Casimir inequalities for a spin-½ Heisenberg strip with five sites and two triangles per cell

Each cell n ∈ ℤ has spins aₙ, bₙ, cₙ, dₙ and fₙ of length ½ (ħ = 1), and

H = Σₙ [aₙ·bₙ + dₙ·fₙ + aₙ·cₙ + cₙ·fₙ + bₙ·cₙ + cₙ·dₙ + fₙ·aₙ₊₁].

Bound the ground-state energy per cell, e, in exact rationals by adding angular momenta.

Bounds and percentage ranges are rounded outwards (lower ends down, upper ends up). The gap and percentages come from the printed bounds.

Averaged over n, let x = ⟨aₙ·bₙ + dₙ·fₙ⟩/2, y = ⟨aₙ·cₙ + cₙ·fₙ⟩/2, z = ⟨bₙ·cₙ + cₙ·dₙ⟩/2 and u = ⟨fₙ·aₙ₊₁⟩, so that e = 2x + 2y + 2z + u. A block here is two groups of spins, with one coupling inside each and one between them. The pairs in a group of total length A add up to [A(A + 1) − Σs(s + 1)]/2, and groups of lengths A ≥ B have a scalar product in [−B(A + 1), AB]. A block's lowest level, averaged over its images under the lattice's symmetries, is a linear inequality on the means, and a linear program combines these.

Single bonds give x ≥ −3/4, y ≥ −3/4, z ≥ −3/4 and u ≥ −3/4, so e ≥ −3/2 − 3/2 − 3/2 − 3/4 = −21/4 = −5.25.

Blocks of three spins:
- (a₁ + b₁ + c₁)² ≥ 3/4 (spin ½ or more) puts its three pairs' sum at or above (3/4 − 3×3/4)/2, so x + y + z ≥ −3/4 (the last optimum had −9/4).
Then e = 2(x + y + z) + u ≥ −3/2 − 3/4 = −9/4 = −2.25. An optimal point is x = 0, y = −1/4, z = −1/2, u = −3/4. Such blocks of four, five or six gain nothing in x, y, z and u alone.

Bring in the uncoupled p = ⟨dₙ·aₙ₊₁ + fₙ·bₙ₊₁⟩/2 and q = ⟨cₙ·aₙ₊₁ + fₙ·cₙ₊₁⟩/2, which must cancel in the end:
- With c₁ + d₁ + a₂ of length ½ or 3/2, 3 f₁·(c₁ + d₁ + a₂) + c₁·d₁ + c₁·a₂ + d₁·a₂ is at least −9/4 − 3/4 = −3 or −15/4 + 3/4 = −3, so 3x + 3y + z + 3u + p + q ≥ −3.
- c₁·(b₁ + d₁) ≥ −½×(1 + 1), so z ≥ −1/2.
- With c₁ + d₁ of length 0 or 1, −2 a₂·(c₁ + d₁) + c₁·d₁ is at least 0 − 3/4 = −3/4 or −1 + 1/4 = −3/4, so z − 2p − 2q ≥ −3/4.
Then e = (x + y + z) + (1/3)(3x + 3y + z + 3u + p + q) + (1/2)z + (1/6)(z − 2p − 2q) ≥ −3/4 − 1 − 1/4 − 1/8 = −17/8 = −2.125. An optimal point is x = 0, y = −1/4, z = −1/2, u = −5/8, p = −1/8, q = 1/4.

All two-group blocks of up to six among seven consecutive spins (ordered a₁, b₁, c₁, d₁, f₁, a₂, …), with 18 unknowns, stay at −17/8. The uncoupled p and q were picked with hindsight, by trying subsets of the means in this program's certificate.

From above, take products of blocks in which two groups at full length are coupled to their least total spin. The projection theorem gives the moments, and a bond between blocks has their product. Periods of 1 and 2 cells were searched.
- Single spins, repeated every cell: point a₁, c₁, d₁ up and b₁, f₁ down. Then x = −1/4, y = (1/4 − 1/4)/2 = 0, z = (−1/4 + 1/4)/2 = 0 and u = −1/4, so e ≤ −3/4 = −0.75.
- Pairs, repeated every two cells: couple a₁ with b₁ to a singlet, so that ⟨a₁·b₁⟩ = −3/4; likewise c₁ with d₁; likewise f₁ with a₂; likewise b₂ with c₂; likewise d₂ with f₂. Then x = (−2×3/4 + 2×0)/4 = −3/8, y = 0, z = (2×0 − 2×3/4)/4 = −3/8 and u = (−3/4 + 0)/2 = −3/8, so e ≤ −15/8 = −1.875.
- Up to five spins: nothing lower was found.

Numerically, locally translation-invariant density matrices on 11 spins certify e ≥ −1.983 (0.9 s for the best cluster tried), and a matrix-product state of bond dimension 32 certifies e ≤ −1.972 (1 s). The gap between the rational bounds −17/8 and −15/8 is 0.250, about 13% of |e| ≈ 1.972. By the numerical bounds, the rational lower bound's own error is 56 to 62% of that gap.

The matrix-product state has x = −0.2642, y = 0.0136, z = −0.4422, u = −0.5865, p = 0.1150 and q = −0.0069 (uncertified). Its excess over −17/8 is the sum of each inequality's slack times its multiplier:

inequality | slack | multiplier | product
x + y + z ≥ −3/4 | 0.0572 | 1 | 0.0572
3x + 3y + z + 3u + p + q ≥ −3 | 0.1546 | 1/3 | 0.0515
z ≥ −1/2 | 0.0578 | 1/2 | 0.0289
z − 2p − 2q ≥ −3/4 | 0.0916 | 1/6 | 0.0153

These products, from the rounded means, add up to 0.1529.